Two bosons and an impurity in a one-dimensional trap

Two identical bosons A of mass 1 and an atom B of mass 1 move on a continuous line, each in a harmonic trap with ħ = ω = 1. Pairs repel by gδ(x − x′), with g(AA) = 5 and g(AB) = 2. E is the lowest level of odd parity of the internal motion, without the centre of mass's ½.

Bounds are rounded outwards (lower ones down, upper ones up). Gaps come from the printed numbers.

In mass-scaled coordinates this is a plane oscillator, where a pair of reduced mass μ makes a δ line of strength γ = g√μ: 5√(1/2) = 3.5355 for AA and 2√(1/2) = 1.4142 for AB. Each ordering fills a wedge of angle φ, with cos²φ = (1/2) × (1/2)/1² = 1/4 (60.00°) for AAB and cos²φ = (1/2) × (1/2)/1² = 1/4 (60.00°) for ABA. Free levels are 2, 4, 4, 6, 6, 6, 8, 8, …, and hard cores on all three pairs give 1 + 180°/60.00° in AAB, so 2 ≤ E ≤ 4.

In the free state with (1, 0) quanta along and across AA, √π V = 3.5355 + 2 × 1.4142 × 1/4 ≈ 4.243, so first order estimates 2 + 4.243/√π = 4.394, beyond even the hard-core value.

Weinstein weakens each line by letting it act on only n Hermite modes. With G their free resolvent, each negative eigenvalue of 1/γ + G(ε) is a level lifted above ε. Take ε = 3.09 and the mode x exp(−x²/2), which leaves 1.59 for the motion across. On one line G = Γ(−0.545)/2Γ(−0.045) = 0.0782. Between lines whose directions differ by θ, √π G = Σⱼ C(2j, j) 4⁻ʲ cos²ʲ⁻¹θ (cos²θ − 2j sin²θ)/(2j + 2 − ε):
AA and AB, θ = 60.00°: √(1/4) × [−1/1.09 − (5/8)/0.91 − (33/128)/2.91 − (85/1024)/4.91 − 0.0246/6.91 + …], so the whole series gives G = −0.4836
AB and the other AB, θ = 180° − 60.00°: −√(1/4) × [−1/1.09 − (5/8)/0.91 − (33/128)/2.91 − (85/1024)/4.91 − 0.0246/6.91 + …], so G = 0.4836.
On AA and the normalized sum of the AB modes (whose coupling to AA gains √2), 1/γ + G = [[0.2828 + 0.0782, −0.6839], [−0.6839, 0.7071 + 0.0782 + 0.4836]], with eigenvalues −0.0059 and 1.64. Of one free level under 3.09, none can stay, so E ≥ 3.09. At 3.14, [[0.404, −0.684], [−0.684, 1.312]] lifts zero of one, too few.

Rayleigh–Ritz with polynomials in each wedge's polar coordinates gives upper bounds. Gaps are relative to the shift from 2, about 1.15.
n | trial functions | lower | upper | gap | time
1 | 4 | 3.09 | 3.48 | 34% | 70 ms
2 | 12 | 3.1419 | 3.1504 | 0.74% | 70 ms
4 | 40 | 3.14522 | 3.14563 | 0.036% | 90 ms
8 | 84 | 3.145566 | 3.145621 | 0.0048% | 0.12 s
16 | 180 | 3.1456123 | 3.1456205 | 0.00071% | 0.23 s
32 | 288 | 3.1456191 | 3.1456205 | 0.00012% | 0.53 s
So 3.1456191 ≤ E ≤ 3.1456205. Eight modes give 2.227 without AA (whose trial ⟨V⟩ is 0.304) and 2.726 without AB (whose trial ⟨V⟩ is 0.223).

The same methods enclose the other low levels of this symmetry.
level | free | bounds (lower at n = 8) | all cores hard
second | 4 | [5.05088, 5.05109] | 3 + 180°/60.00° ≈ 6.000 in AAB
third | 4 | [5.337561, 5.337564] | 1 + 360°/60.00° ≈ 7.000 in AAB
fourth | 6 | [6.638404, 6.638407] | 1 + 360°/60.00° ≈ 7.000 in ABA
fifth | 6 | [6.98216, 6.98265] | 5 + 180°/60.00° ≈ 8.000 in AAB
sixth | 6 | [7.269720, 7.269735] | 3 + 360°/60.00° ≈ 9.000 in AAB

Scaling all couplings:
g(AA), g(AB) | lower at n = 16 | upper
0.5, 0.2 | 2.2171079 | 2.2171081
2.5, 1 | 2.7809471 | 2.7809505
10, 4 | 3.480093 | 3.480106
50, 20 | 3.881219 | 3.881231